Sobolev-type inequalities for a three-term power-law potential in two dimensions

(a) A particle in two dimensions has H = −∇² + V with V = 4r⁴ + r − 4/r (ħ²/2m = 1). E₀ is its lowest energy with angular momentum ℓ = 1. Bound E₀ from below by integrals over the classically allowed region.
(b) As in (a), with ℓ = 2.
(c) As in (a), with ℓ = 3.

Bounds are rounded outwards (lower ones down, upper ones up), and integrals are rounded up. Gaps and percentages come from the rounded numbers as printed.

(a) Writing ψ = re^(iθ)f(r) makes f a radial function in 4 dimensions, with ∇²f = f″ + 3f′/r and weight r³.

On the line, a well −v binds with energy at most κ², where κ^(2p − 1) = Cₚ∫vᵖ, C₁ = 1/2, C₂ = 3/16 and C₃ = 5/36 (Keller's sharp form of Sobolev's inequality). In the variable ln r, H ≥ μ says that the well r²(μ − V) binds with κ ≤ 1. V increases, so for μ = V(R) it is enough that Cₚ∫r^(2p − 1)(μ − V)ᵖ dr over (0, R) is at most 1.

With r = Rs, μ − V = a(1 − s⁴) + b(1 − s) + k(1/s − 1), where a = 4R⁴, b = R and k = 4/R. Let Iₚ = ∫r^(2p − 1)(μ − V)ᵖ over (0, R).

I₁ = R²(a/3 + b/6 + k/2) = 4R⁶/3 + R³/6 + 2R. At R = 0.75, with each term rounded up, that is at most 0.238 + 0.071 + 1.5 = 1.809, within the allowed 2, so E₀ ≥ 4·0.75⁴ + 0.75 − 4/0.75 = −637/192 > −3.32.

I₂ = R⁴(a²/12 + 13ab/180 + 11ak/84 + b²/60 + bk/15 + k²/12) = 4R¹²/3 + 13R⁹/45 + 44R⁷/21 + R⁶/60 + 4R⁴/15 + 4R²/3. At R = 0.99, with each term rounded up, that is at most 1.182 + 0.264 + 1.953 + 0.016 + 0.257 + 1.307 = 4.979, within the allowed 16/3, so E₀ ≥ 4·0.99⁴ + 0.99 − 4/0.99 > 0.79.

I₃ = R⁶(8a³/315 + 12a²b/385 + 68a²k/1365 + 41ab²/3080 + 52abk/1155 + ak²/24 + b³/504 + 3b²k/280 + 3bk²/140 + k³/60) = 512R¹⁸/315 + 192R¹⁵/385 + 4352R¹³/1365 + 41R¹²/770 + 832R¹⁰/1155 + R⁹/504 + 8R⁸/3 + 3R⁷/70 + 12R⁵/35 + 16R³/15. At R = 0.96, with each term rounded up, that is at most 0.78 + 0.271 + 1.876 + 0.033 + 0.479 + 0.002 + 1.924 + 0.033 + 0.28 + 0.944 = 6.622, within the allowed 36/5, so E₀ ≥ 4·0.96⁴ + 0.96 − 4/0.96 > 0.19.

Upper bound. The mean energy of any trial state is at least E₀. The state f = e^(−a²r²/2) has ⟨rⁿ⁺²⟩/⟨rⁿ⟩ = (n + 4)/(2a²) and ⟨r⟩ = 3√π/(4a), and kinetic energy 2a². So ⟨H⟩ = 2a² + 24/a⁴ + 3√π/(4a) − 2√π·a, which has a minimum near a = 1.91, and a = 15/8 gives E₀ ≤ 225/32 + 32768/16875 + 2√π/5 − 15√π/4 < 3.04.

So 0.79 ≤ E₀ ≤ 3.04, a gap of 30% of the kinetic energy (7.47). Numerically (uncertified) E₀ ≈ 2.948. On the same scale the lower bounds −3.32, 0.79 and 0.19 miss it by 84%, 29% and 37%, and the upper by 1.2%.

(b) Writing ψ = r²e^(2iθ)f(r) makes f a radial function in 6 dimensions, with ∇²f = f″ + 5f′/r and weight r⁵.

In the variable ln r, H ≥ μ says that the well r²(μ − V) binds with κ ≤ 2. V increases, so for μ = V(R) it is enough that Cₚ∫r^(2p − 1)(μ − V)ᵖ dr over (0, R) is at most 2^(2p − 1).

With r = Rs, μ − V = a(1 − s⁴) + b(1 − s) + k(1/s − 1), where a = 4R⁴, b = R and k = 4/R.

I₁ = R²(a/3 + b/6 + k/2) = 4R⁶/3 + R³/6 + 2R. At R = 1, with each term rounded up, that is at most 1.334 + 0.167 + 2 = 3.501, within the allowed 4, so E₀ ≥ 4 + 1 − 4 = 1.

I₂ = R⁴(a²/12 + 13ab/180 + 11ak/84 + b²/60 + bk/15 + k²/12) = 4R¹²/3 + 13R⁹/45 + 44R⁷/21 + R⁶/60 + 4R⁴/15 + 4R²/3. At R = 1.275, with each term rounded up, that is at most 24.61 + 2.58 + 11.48 + 0.08 + 0.71 + 2.17 = 41.63, within the allowed 128/3, so E₀ ≥ 4·1.275⁴ + 1.275 − 4/1.275 > 8.708.

I₃ = R⁶(8a³/315 + 12a²b/385 + 68a²k/1365 + 41ab²/3080 + 52abk/1155 + ak²/24 + b³/504 + 3b²k/280 + 3bk²/140 + k³/60) = 512R¹⁸/315 + 192R¹⁵/385 + 4352R¹³/1365 + 41R¹²/770 + 832R¹⁰/1155 + R⁹/504 + 8R⁸/3 + 3R⁷/70 + 12R⁵/35 + 16R³/15. At R = 1.26, with each term rounded up, that is at most 104.2 + 16 + 64.4 + 0.9 + 7.3 + 0.1 + 17 + 0.3 + 1.1 + 2.2 = 213.5, within the allowed 1152/5, so E₀ ≥ 4·1.26⁴ + 1.26 − 4/1.26 > 8.167.

Upper bound. The state f = e^(−a²r²/2) has ⟨rⁿ⁺²⟩/⟨rⁿ⟩ = (n + 6)/(2a²) and ⟨r⟩ = 15√π/(16a), and kinetic energy 3a². So ⟨H⟩ = 3a² + 48/a⁴ + 15√π/(16a) − 3√π·a/2, which has a minimum near a = 1.88, and a = 15/8 gives E₀ ≤ 675/64 + 65536/16875 + √π/2 − 45√π/16 < 10.332.

So 8.708 ≤ E₀ ≤ 10.332, a gap of 15% of the kinetic energy (10.6). Numerically (uncertified) E₀ ≈ 10.3055. On the same scale the lower bounds 1.000, 8.708 and 8.167 miss it by 88%, 15% and 20%, and the upper by 0.25%.

(c) Writing ψ = r³e^(3iθ)f(r) makes f a radial function in 8 dimensions, with ∇²f = f″ + 7f′/r and weight r⁷.

In the variable ln r, H ≥ μ says that the well r²(μ − V) binds with κ ≤ 3. V increases, so for μ = V(R) it is enough that Cₚ∫r^(2p − 1)(μ − V)ᵖ dr over (0, R) is at most 3^(2p − 1).

With r = Rs, μ − V = a(1 − s⁴) + b(1 − s) + k(1/s − 1), where a = 4R⁴, b = R and k = 4/R.

I₁ = R²(a/3 + b/6 + k/2) = 4R⁶/3 + R³/6 + 2R. At R = 1.15, with each term rounded up, that is at most 3.085 + 0.254 + 2.3 = 5.639, within the allowed 6, so E₀ ≥ 4·1.15⁴ + 1.15 − 4/1.15 > 4.66.

I₂ = R⁴(a²/12 + 13ab/180 + 11ak/84 + b²/60 + bk/15 + k²/12) = 4R¹²/3 + 13R⁹/45 + 44R⁷/21 + R⁶/60 + 4R⁴/15 + 4R²/3. At R = 1.435, with each term rounded up, that is at most 101.7 + 7.5 + 26.3 + 0.2 + 1.2 + 2.8 = 139.7, within the allowed 144, so E₀ ≥ 4·1.435⁴ + 1.435 − 4/1.435 > 15.60.

I₃ = R⁶(8a³/315 + 12a²b/385 + 68a²k/1365 + 41ab²/3080 + 52abk/1155 + ak²/24 + b³/504 + 3b²k/280 + 3bk²/140 + k³/60) = 512R¹⁸/315 + 192R¹⁵/385 + 4352R¹³/1365 + 41R¹²/770 + 832R¹⁰/1155 + R⁹/504 + 8R⁸/3 + 3R⁷/70 + 12R⁵/35 + 16R³/15. At R = 1.44, with each term rounded up, that is at most 1153 + 119 + 365 + 5 + 28 + 1 + 50 + 1 + 3 + 4 = 1729, within the allowed 8748/5, so E₀ ≥ 4·1.44⁴ + 1.44 − 4/1.44 > 15.86.

Upper bound. The state f = e^(−a²r²/2) has ⟨rⁿ⁺²⟩/⟨rⁿ⟩ = (n + 8)/(2a²) and ⟨r⟩ = 35√π/(32a), and kinetic energy 4a². So ⟨H⟩ = 4a² + 80/a⁴ + 35√π/(32a) − 5√π·a/4, which has a minimum near a = 1.91, and a = 19/10 gives E₀ ≤ 361/25 + 800000/130321 + 175√π/304 − 19√π/8 < 17.39.

So 15.86 ≤ E₀ ≤ 17.39, a gap of 11% of the kinetic energy (14.5). Numerically (uncertified) E₀ ≈ 17.334. On the same scale the lower bounds 4.66, 15.60 and 15.86 miss it by 87%, 12% and 10%, and the upper by 0.39%.